A relativistic kinetic energy with a quadratic-plus-quartic potential in three dimensions

(a) A particle in three dimensions has H = √(p² + M²) + V with M = 0 and V = 4r⁴ − r²/4 (ħ = c = 1). Enclose its lowest energy E₀ with angular momentum ℓ = 2.
(b) As in (a), with ℓ = 3.

Bounds are rounded outwards (lower ones down, upper ones up), and Kato's constant is rounded down. Gaps and percentages come from the rounded numbers as printed.

(a) Writing ψ = r²Yf(r), with Y a spherical harmonic, makes f a radial function in 7 dimensions, on which |p| acts as it does there. As e^(−t|p|) preserves positivity, Barta's |p| ≥ (|p|φ)/φ holds for φ > 0. On the Poisson kernel b(b² + r²)^(−4), and on its integral over b, |p| acts as −∂/∂b.

Kato's inequality has the constant 8/π > 5/2 here, so |p| ≥ (5/2)/r. With U = V + (5/2)/r,
  r(U − 13/3) = 4r⁵ − r³/4 − 13r/3 + 5/2 = (r − 2/3)²(4r³ + 16r²/3 + 61r/12 + 223/93) + (1682/837)(r − 49/58)² ≥ 0
so E₀ ≥ 13/3 > 4.33.

φ = (4/9 + r²)^(−3) gives |p| ≥ 4/(4/9 + r²). With U = V + 4/(4/9 + r²),
  (9r² + 4)(U − 127/25) = 36r⁶ + 55r⁴/4 − 1168r²/25 + 392/25 = 36r²(r² − 1/2)² + (199/4)(r² − 14/25)² + 49/625 ≥ 0
so E₀ ≥ 127/25 = 5.08.

φ = (1 + r²)^(−4) gives |p| ≥ (7 − r²)/(1 + r²). With U = V + (7 − r²)/(1 + r²),
  (r² + 1)(U − 26/5) = 4r⁶ + 15r⁴/4 − 129r²/20 + 9/5 = (r² − 1/2)²(4r² + 119/20) + (9/5)(r² − 5/12)² ≥ 0
so E₀ ≥ 26/5 = 5.2.

Upper bound. The state f = e^(−a²r²/2) has ⟨H⟩ = 16a/(5√π) + 63/a⁴ − 7/(8a²). That is least near a = 2.66, and a = 5/2 gives E₀ ≤ 8/√π + 1008/625 − 7/50 = 1841/1250 + 8/√π < 5.99.

So 5.20 ≤ E₀ ≤ 5.99, a gap of 13% of the height above M + min V (5.93). Numerically (uncertified) E₀ ≈ 5.925. On the same scale the lower bounds 4.33, 5.08 and 5.20 miss it by 27%, 14% and 12%, and the upper by 1.1%.

(b) Writing ψ = r³Yf(r), with Y a spherical harmonic, makes f a radial function in 9 dimensions, on which |p| acts as it does there. On the Poisson kernel b(b² + r²)^(−5), and on its integral over b, |p| acts as −∂/∂b.

Kato's inequality has the constant 9π/8 > 7/2 here, so |p| ≥ (7/2)/r. With U = V + (7/2)/r,
  r(U − 23/4) = 4r⁵ − r³/4 − 23r/4 + 7/2 = (r − 3/4)²(4r³ + 160r²/27 + 172r/27 + 56/9) + 2r⁴/27 + r³/54 ≥ 0
so E₀ ≥ 23/4 = 5.75.

φ = (4/9 + r²)^(−4) gives |p| ≥ (16/3)/(4/9 + r²). With U = V + (16/3)/(4/9 + r²),
  (9r² + 4)(U − 51/8) = 36r⁶ + 55r⁴/4 − 467r²/8 + 45/2 = (r² − 5/8)²(36r² + 227/4) + 2(r² − 3/8)² + 13/256 ≥ 0
so E₀ ≥ 51/8 > 6.37.

φ = (1 + r²)^(−5) gives |p| ≥ (9 − r²)/(1 + r²). With U = V + (9 − r²)/(1 + r²),
  (r² + 1)(U − 13/2) = 4r⁶ + 15r⁴/4 − 31r²/4 + 5/2 = (r² − 1/2)²(4r² + 15/4) + 4(r² − 5/8)² ≥ 0
so E₀ ≥ 13/2 = 6.5.

Upper bound. The state f = e^(−a²r²/2) has ⟨H⟩ = 128a/(35√π) + 99/a⁴ − 9/(8a²). That is least near a = 2.84, and a = 3 gives E₀ ≤ 384/(35√π) + 11/9 − 1/8 < 7.29.

So 6.50 ≤ E₀ ≤ 7.29, a gap of 11% of the height above M + min V (7.23). Numerically (uncertified) E₀ ≈ 7.231. On the same scale the lower bounds 5.75, 6.37 and 6.50 miss it by 20%, 12% and 10%, and the upper by 0.82%.